Euler–Rayleigh sums for a confined well on the half-line

(a) A particle on the half-line is kept in 0 < x < 1, with ψ(0) = 0 and ∂ψ/∂n = −ψ at x = 1. It has H = p² − λv, with ħ = 1 and v = 1 − x. Enclose the coupling λ₁ above which it has a negative level. Also bound the next such coupling λ₂ with the same symmetry.
(b) As in (a), with v = 1 − x⁴.

Bounds are rounded outwards (lower ones down, upper ones up). Gaps and percentages come from the rounded numbers as printed.

(a) Writing ψ = xf(x) makes f a radial function in 3 dimensions, with ∇²f = f″ + 2f′/x and weight x². The wall sets f′(1) = −2f(1). The regular solution of −∇²f = λvf is Σ(−λ)ᵏfₖ, with f₀ = 1, and each xⁿ in vfₖ puts xⁿ⁺²/((n + 2)(n + 3)) into fₖ₊₁. With cₖ = fₖ(1) + fₖ′(1)/2, Σ(−λ)ᵏcₖ is entire of order ½ and equals Π(1 − λ/λⱼ). Newton's identities give sₖ = Σλⱼ⁻ᵏ, and sₖ^(−1/k) < λ₁ < sₖ₋₁/sₖ.

Order 1:
  f₁ = x²/6 − x³/12
  c₁ = 1/3 − 5/24 = 1/8
  s₁ = c₁ = 1/8
so λ₁ ≥ 8.

Order 2:
  f₂ = x⁴/120 − x⁵/120 + x⁶/504
  c₂ = 1/40 − 7/240 + 1/126 = 19/5040
  s₂ = c₁s₁ − 2c₂ = 1/64 − 19/2520 = 163/20160
so λ₁ ≥ 11.12 and λ₁ ≤ 15.47.

Order 3:
  f₃ = x⁶/5040 − x⁷/3360 + 13x⁸/90720 − x⁹/45360
  c₃ = 1/1260 − 3/2240 + 13/18144 − 11/90720 = 1/20160
  s₃ = c₁s₂ − c₂s₁ + 3c₃ = 163/161280 − 19/40320 + 1/6720 = 37/53760
so λ₁ ≥ 11.326 and λ₁ ≤ 11.748.

So 11.326 ≤ λ₁ ≤ 11.748, a gap of 3.7% of λ₁ itself. Numerically (uncertified) λ₁ ≈ 11.3514. On the same scale the lower bounds 8.000, 11.120 and 11.326 miss it by 30%, 2.0% and 0.22%, and the upper bounds 15.470 and 11.748 by 36% and 3.5%.

Removing the first term from s₂, which works best, gives λ₂ ≥ (163/20160 − 1/11.748²)^(−1/2) ≥ 34.5, against about 61.7 (uncertified).

(b) Order 1:
  f₁ = x²/6 − x⁶/42
  c₁ = 1/3 − 2/21 = 5/21
  s₁ = c₁ = 5/21
so λ₁ ≥ 4.2.

Order 2:
  f₂ = x⁴/120 − x⁸/378 + x¹²/6552
  c₂ = 1/40 − 5/378 + 1/936 = 631/49140
  s₂ = c₁s₁ − 2c₂ = 25/441 − 631/24570 = 5333/171990
so λ₁ ≥ 5.678 and λ₁ ≤ 7.679.

Order 3:
  f₃ = x⁶/5040 − 83x¹⁰/831600 + 11x¹⁴/825552 − x¹⁸/2240784
  c₃ = 1/1260 − 83/138600 + 11/103194 − 5/1120392 = 35579/119819700
  s₃ = c₁s₂ − c₂s₁ + 3c₃ = 5333/722358 − 631/206388 + 35579/39939900 = 3281288/629053425
so λ₁ ≥ 5.766 and λ₁ ≤ 5.9445.

So 5.7660 ≤ λ₁ ≤ 5.9445, a gap of 3.1% of λ₁ itself. Numerically (uncertified) λ₁ ≈ 5.77573. On the same scale the lower bounds 4.2000, 5.6780 and 5.7660 miss it by 27%, 1.7% and 0.17%, and the upper bounds 7.6790 and 5.9445 by 33% and 2.9%.

Removing the first term from s₂, which works best, gives λ₂ ≥ (5333/171990 − 1/5.9445²)^(−1/2) ≥ 19.2, against about 34.5 (uncertified).